Anticommutation bounds for the XY model in a field on an 11-site fragment of the face-centred cubic lattice

With Pauli matrices X, Y, Z on 11 sites, H is the sum of
2XᵢXⱼ + YᵢYⱼ on i–j = 1–4, 1–5, 2–3, 2–4, 2–6, 2–7, 4–5, 4–7, 6–7, 6–8, 6–9, 7–9, 9–10, 9–11, 10–11
−Zᵢ on every site
Bound its lowest eigenvalue E₀.

Bounds, including those on the stars' eigenvalues, are rounded outwards (lower ones down, upper ones up). Percentages come from the printed bounds.

The 41 terms alone give E₀ ≥ −15×2 − 26×1 = −56. If strings P anticommute in pairs, (Σ cP)² = Σ c². Split H into such groups, and add up their minima:
  2X₁X₄ + Y₁Y₅ − Z₁ ≥ −√6
  Y₁Y₄ + 2X₄X₅ ≥ −√5
  2X₁X₅ + Y₄Y₅ − Z₅ ≥ −√6
  2X₂X₃ − Z₃ ≥ −√5
  Y₂Y₃ + 2X₂X₆ − Z₂ ≥ −√6
  2X₂X₄ + Y₄Y₇ − Z₄ ≥ −√6
  Y₂Y₄ + 2X₂X₇ ≥ −√5
  Y₂Y₆ + 2X₆X₉ − Z₆ ≥ −√6
  Y₂Y₇ + 2X₆X₇ − Z₇ ≥ −√6
  2X₄X₇ + Y₇Y₉ ≥ −√5
  Y₆Y₇ + 2X₆X₈ ≥ −√5
  Y₆Y₈ − Z₈ ≥ −√2
  Y₆Y₉ + 2X₉X₁₁ − Z₉ ≥ −√6
  2X₇X₉ + Y₉Y₁₀ ≥ −√5
  2X₉X₁₀ + Y₁₀Y₁₁ − Z₁₀ ≥ −√6
  Y₉Y₁₁ + 2X₁₀X₁₁ − Z₁₁ ≥ −√6
So E₀ ≥ −9×√6 − 6×√5 − √2 ≥ −36.877.

Halving some terms between two groups does better:
  X₁X₄ + 0.5Y₁Y₅ − 0.5Z₁ ≥ −√1.5
  X₁X₄ + Y₄Y₇ − 0.5Z₄ ≥ −1.5
  Y₁Y₄ + X₁X₅ − 0.5Z₁ ≥ −1.5
  X₁X₅ + Y₄Y₅ − 0.5Z₅ ≥ −1.5
  0.5Y₁Y₅ + X₄X₅ − 0.5Z₅ ≥ −√1.5
  2X₂X₃ − Z₃ ≥ −√5
  Y₂Y₃ + 2X₂X₆ − 0.5Z₂ ≥ −√5.25
  2X₂X₄ + Y₂Y₆ − 0.5Z₂ ≥ −√5.25
  Y₂Y₄ + X₄X₅ − 0.5Z₄ ≥ −1.5
  2X₂X₇ + Y₇Y₉ − 0.5Z₇ ≥ −√5.25
  Y₂Y₇ + 2X₄X₇ − 0.5Z₇ ≥ −√5.25
  2X₆X₇ + Y₆Y₈ − 0.5Z₆ ≥ −√5.25
  Y₆Y₇ + 2X₆X₉ − 0.5Z₆ ≥ −√5.25
  2X₆X₈ − Z₈ ≥ −√5
  Y₆Y₉ + 2X₇X₉ − 0.5Z₉ ≥ −√5.25
  2X₉X₁₀ + Y₁₀Y₁₁ − Z₁₀ ≥ −√6
  Y₉Y₁₀ + 2X₉X₁₁ − 0.5Z₉ ≥ −√5.25
  Y₉Y₁₁ + 2X₁₀X₁₁ − Z₁₁ ≥ −√6
So E₀ ≥ −2×√1.5 − 4×1.5 − 2×√5 − 8×√5.25 − 2×√6 ≥ −36.151.

Or split H into stars, each with the field on a site and half of each of its bonds. Their lowest eigenvalues are at least −2.45 for {1,5,10,11}, −4.293 for {2,4,6,7,9} and −1.803 for {3,8}, so E₀ ≥ −34.871.

From above, take a stabilizer state with Z₁ = Z₉ = +1 and X₂X₃ = X₂X₄ = X₂X₆ = X₄X₅ = X₄X₇ = X₆X₈ = X₁₀X₁₁ = Y₁₀Y₁₁ = −1. Then X₆X₇ = X₂X₄·X₂X₆·X₄X₇ = −1 and X₂X₇ = X₂X₄·X₄X₇ = +1 (frustrated). The other 29 terms average 0, as each anticommutes with one of these (X₁X₄ with Z₁, Y₁Y₄ with Z₁, X₁X₅ with Z₁, Y₁Y₅ with Z₁, Y₂Y₃ with X₂X₄, Y₂Y₄ with X₂X₃, Y₂Y₆ with X₂X₃, Y₂Y₇ with X₂X₃, …). So E₀ ≤ −8×2 − 3×1 + 2 = −17.

A Lanczos vector on 2048 states certifies E₀ ≤ −20.08844. Relative to that upper bound, the groups are 80% off, the stars 74% and the stabilizer state 15%. A moment bound minimizes ⟨H⟩ requiring only ⟨O†O⟩ ≥ 0, for O in the span of 1 and:
  the 33 single Paulis (68 moments after symmetry): E₀ ≥ −26.594, 32% off
  the 41 terms, knowing only which anticommute (Lovász): E₀ ≥ −35.589, 77% off
  the terms, with their true products (256 moments, 0.2 s): E₀ ≥ −22.452, 12% off
  + all strings on a site or bond (784 moments, 1 s): E₀ ≥ −20.377, 1.4% off
  + products of touching terms (1581 moments, 8 s): E₀ ≥ −20.150, 0.31% off

Uncertified means of each type of term:
term | Lovász | last relaxation | a ground state
XX | −0.845 | −0.405 | −0.404
YY | −0.438 | −0.226 | −0.215
Z | 0.334 | 0.418 | 0.431